Comparing three shapes by bounds, starting from 3 electrons in 4 orbitals of C₅⁺ as a square pyramid with edges of 1.35 Å

C₅⁺, as a square pyramid (apex last) with edges of 1.35 Å. We keep 3 electrons in 4 delocalized ROHF/6-31G* orbitals of the doublet, named by their main parts, and freeze the other 26. Filled in the mean field: 1 = σ(C1–C2–C5). Half filled: 2 = sp(C5). Empty: 3 = σ*(C1–C5) − σ*(C2–C5), 4 = σ*(C1–C5) + σ*(C2–C5).
H = Σ h_pq E_pq + ½ Σ (pq|rs) (E_pq E_rs − δ_qr E_ps), where E_pq = a†_p↑ a_q↑ + a†_p↓ a_q↓. It is defined by these rounded integrals, in millihartree, with h_pq = h_qp and (pq|rs) = (qp|rs) = (rs|pq). Any others are small, and are set to zero.
h11 = −2520, h22 = −1629, h33 = −1119, h44 = −1103, h12 = −38, h13 = 33, h14 = 126, h23 = −20, h24 = 38, h34 = 43
(11|11) = 707, (11|22) = 446, (11|33) = 526, (11|44) = 599, (22|22) = 584, (22|33) = 406, (22|44) = 453, (33|33) = 504, (33|44) = 498, (44|44) = 575
(12|12) = 26, (13|13) = 65, (14|14) = 102, (23|23) = 27, (24|24) = 32, (34|34) = 80
(11|12) = −8, (11|13) = −45, (11|14) = −47, (11|23) = 15, (11|24) = −33, (11|34) = −36, (22|12) = 46, (22|13) = 14, (22|14) = −83, (22|23) = 1, (22|24) = 17, (22|34) = 5, (33|12) = −13, (33|13) = −1, (33|14) = 4, (33|23) = −6, (33|24) = −17, (33|34) = 11, (44|12) = −2, (44|13) = −20, (44|14) = −61, (44|23) = 1, (44|24) = −15, (44|34) = −9
(12|13) = 10, (12|14) = −28, (12|23) = 3, (12|24) = −7, (12|34) = 5, (13|14) = −24, (13|23) = −13, (13|24) = 6, (13|34) = 58, (14|23) = 2, (14|24) = −6, (14|34) = −19, (23|24) = 2, (23|34) = −24

H′ is for the same electrons at another shape. C₅⁺, as a square pyramid (apex last) with edges of 1.55 Å. We keep 3 electrons in 4 localized ROHF/6-31G* orbitals of the doublet, and freeze the other 26. Filled in the mean field: 1 = σ(C2–C5). Half filled: 2 = sp(C5). Empty: 3 = σ*(C1–C5), 4 = σ*(C2–C5).
H′ has the same form, plus the constant −949 for the change in the energy of the nuclei and frozen electrons:
h11 = −2027, h22 = −1581, h33 = −1068, h44 = −1204, h12 = −25, h13 = 57, h14 = 84, h23 = −18, h24 = 28, h34 = −9
(11|11) = 571, (11|22) = 418, (11|33) = 426, (11|44) = 535, (22|22) = 568, (22|33) = 407, (22|44) = 408, (33|33) = 574, (33|44) = 401, (44|44) = 566
(12|12) = 22, (13|13) = 23, (14|14) = 118, (23|23) = 30, (24|24) = 32, (34|34) = 19
(11|12) = −4, (11|13) = −43, (11|14) = −5, (11|23) = 9, (11|24) = −28, (11|34) = 24, (22|12) = 29, (22|13) = −13, (22|14) = −83, (22|23) = 23, (22|24) = 23, (22|34) = 26, (33|13) = −1, (33|14) = −55, (33|23) = −27, (33|24) = 12, (33|34) = 18, (44|12) = −15, (44|13) = −43, (44|14) = 34, (44|23) = 10, (44|24) = −31, (44|34) = 18
(12|14) = −28, (12|23) = 2, (12|24) = −8, (12|34) = 5, (13|14) = 1, (13|23) = −1, (13|24) = 9, (13|34) = −13, (14|23) = −4, (14|24) = −25, (14|34) = −26, (23|24) = 3, (23|34) = 3, (24|34) = 3

H″ is for the same electrons at another shape. C₅⁺, as a square pyramid (apex last) with edges of 1.75 Å. We keep 3 electrons in 4 localized ROHF/6-31G* orbitals of the doublet, and freeze the other 26. Filled in the mean field: 1 = σ(C2–C3–C5). Half filled: 2 = sp(C5). Empty: 3 = σ*(C1–C5), 4 = σ*(C2–C5).
H″ has the same form, plus the constant −923 for the change in the energy of the nuclei and frozen electrons:
h11 = −1986, h22 = −1512, h33 = −1091, h44 = −1251, h12 = −61, h13 = 48, h14 = 105, h23 = −42, h24 = 17, h34 = −30
(11|11) = 563, (11|22) = 401, (11|33) = 383, (11|44) = 505, (22|22) = 523, (22|33) = 383, (22|44) = 384, (33|33) = 540, (33|44) = 370, (44|44) = 538
(12|12) = 37, (13|13) = 22, (14|14) = 109, (23|23) = 33, (24|24) = 34, (34|34) = 19
(11|13) = −37, (11|14) = −33, (11|23) = 24, (11|24) = −26, (11|34) = 24, (22|12) = 61, (22|13) = −5, (22|14) = −70, (22|23) = 32, (22|24) = 32, (22|34) = 28, (33|12) = 10, (33|13) = −13, (33|14) = −56, (33|23) = −28, (33|24) = 16, (33|34) = 17, (44|12) = −11, (44|13) = −40, (44|14) = 23, (44|23) = 16, (44|24) = −28, (44|34) = 16
(12|13) = 6, (12|14) = −35, (12|23) = 11, (12|24) = 4, (12|34) = 8, (13|14) = 3, (13|23) = 5, (13|24) = 6, (13|34) = −13, (14|23) = −8, (14|24) = −24, (14|34) = −28, (23|24) = 5, (23|34) = 6, (24|34) = 6

In its lowest doublet level, is the middle shape the lowest of the three, the highest, or neither? Prove the answer. The answer is for these Hamiltonians, not the real molecule. The exact low levels and their states were computed first, by diagonalization. No proof relies on them, but they were used to pose the problem, and help to choose where to start. A ket such as |udu0⟩ is the normalized, spin-adapted configuration with those occupations n1, n2, …, where u and d are single electrons that raise and lower the running spin by ½ (Condon–Shortley phases, creators in orbital order). Numbers are shown rounded, so 0.00 need not be exactly zero, and bounds are rounded outwards. Any number whose inputs aren't all shown comes from unrounded values, and a list of the lowest or largest may stop within a tie.

Setting up
E₁ ≤ E₂ ≤ … are the levels of H on the 20 doublet configurations of 3 electrons.
Measure energies from ⟨2u00|H|2u00⟩ = 2h11 + h22 + (11|11) + 2(11|22) − (12|12) = −2·2520 − 1629 + 707 + 2·446 − 26 = −5096. The mean field of |2u00⟩, F_pq = h_pq + Σ_r n_r [(pq|rr) − ½(pr|rq)], has F11 = −1380, F22 = −471, F33 = 260.5, F44 = 430, F12 = −23 and F24 = 8.5, with the rest at most 1 in size.
The lowest diagonal energies:
  |2u00⟩ at 0
  ⟨20u0|H|20u0⟩ = F33 − F22 + ½(22|22) − (22|33) + ½(23|23) = 260.5 + 471 + ½·584 − 406 + ½·27 = 631
  |200u⟩ at 756
E′₁ ≤ E′₂ ≤ … are the levels of H′ on the 20 doublet configurations of 3 electrons. In the working for a level of H′, every H and integral refers to H′. The mean field of |2u00⟩ in H′ has F11 = −1049, F22 = −483, F33 = 153, F44 = 140, F12 = −14.5, F23 = 11.5, F24 = 11.5 and F34 = 62.5.
The lowest diagonal energies:
  |2u00⟩ at −103
  ⟨u200|H′|u200⟩ = −103 + F22 − F11 + ½(22|22) − (11|22) + ½(12|12) = −103 − 483 + 1049 + ½·568 − 418 + ½·22 = 340 (σ → sp(C5))
  |200u⟩ at 412, |20u0⟩ at 425, |ud0u⟩ at 643
E″₁ ≤ E″₂ ≤ … are the levels of H″ on the 20 doublet configurations of 3 electrons. In the working for a level of H″, every H and integral refers to H″. The mean field of |2u00⟩ in H″ has F11 = −1040.5, F22 = −485.5, F33 = 19.5, F44 = 17, F12 = −30.5, F23 = 16, F24 = 16 and F34 = 40.5, with the rest at most 0.5 in size.
The lowest diagonal energies:
  |2u00⟩ at 17
  ⟨200u|H″|200u⟩ = 17 + F44 − F22 + ½(22|22) − (22|44) + ½(24|24) = 17 + 17 + 485.5 + ½·523 − 384 + ½·34 = 414 (sp(C5) → σ*(C2–C5))
  |20u0⟩ at 417, |u200⟩ at 451, |ud0u⟩ at 679.5

Second-order estimates
A configuration with coupling r that lies Δ higher should lower a state by the gain √(Δ²/4 + r²) − Δ/2 ≈ r²/Δ. Summed gains steer the work but prove nothing:
  E₁ from |2u00⟩: 0 − 3.8 for |0u02⟩ (r = 102, Δ = 2710) − 1.7 for |0u20⟩ (r = 65, Δ = 2518) − 1.1 for the rest = −7
  E′₁ from |2u00⟩: −103 − 8.6 for |0u02⟩ (r = 118, Δ = 1611) − 0.63 for |020u⟩ (r = 28, Δ = 1236) − 1.1 for the rest = −113
  E″₁ from |2u00⟩: 17 − 8.4 for |0u02⟩ (r = 109, Δ = 1414) − 1.1 for |020u⟩ (r = 35, Δ = 1138) − 1.4 for the rest = 6

So try to prove E′₁ − E₁ < 0, which takes an upper bound on E′₁ and a lower bound on E₁.

A trial state for E′₁
Let ψ be the normalized lowest state in a trial space of selected configurations, with the mean μ (an upper bound), the residual r = (H − μ)ψ and the variance σ² = |r|². Select |2u00⟩. Then μ = −103.0 and σ² = 16200.

A lower bound on E₁
The bootstrap bounds an operator from below by writing it, at fixed electron number and spin, as a constant plus spin-summed squares |O|² = O†O of combinations of aa, a†a† or a†a (the P, Q and G conditions). Its certificates are checked exactly but not printed. The bootstrap of H itself gives E₁ ≥ −7. Below, S_pq = ½ a†_p σ a_q is a spin density and P†_pq creates a normalized singlet pair. In |2u00⟩ the squares add up to 7, with 0.2 from densities, 3 from spin densities, 2 from hole pairs and the rest from electron pairs. That includes 3.2 from 820|S_14 − 0.4S_13 − 0.04S_41 + …|² and 2.5 from 976|P†_11 + 0.04P†_44 + …|².

Hence E′₁ − E₁ ≤ −103 + 7 = −96, which is below 0.

To second order, E′₁ ≈ −113. So try to prove E″₁ − E′₁ > 0, which takes a lower bound on E″₁ and an upper bound on E′₁.

A lower bound on E″₁
The bootstrap of H″ itself gives E″₁ ≥ 5.4. In |2u00⟩ the squares add up to 11.6, with 5 from densities, 5 from spin densities, 1 from hole pairs and the rest from electron pairs. That includes 5.4 from 301|E_14 − 0.3(n2 − 1) − 0.3E_12 + 0.2n4 + 0.09E_41 + …|² and 4.2 from 366|S_14 + 0.5S_11 + 0.3S_44 + 0.2S_13 − 0.08S_41 + …|².

Hence E″₁ − E′₁ ≥ 5.4 + 103 = 108.4, which is above 0. The middle shape is the lowest of the three.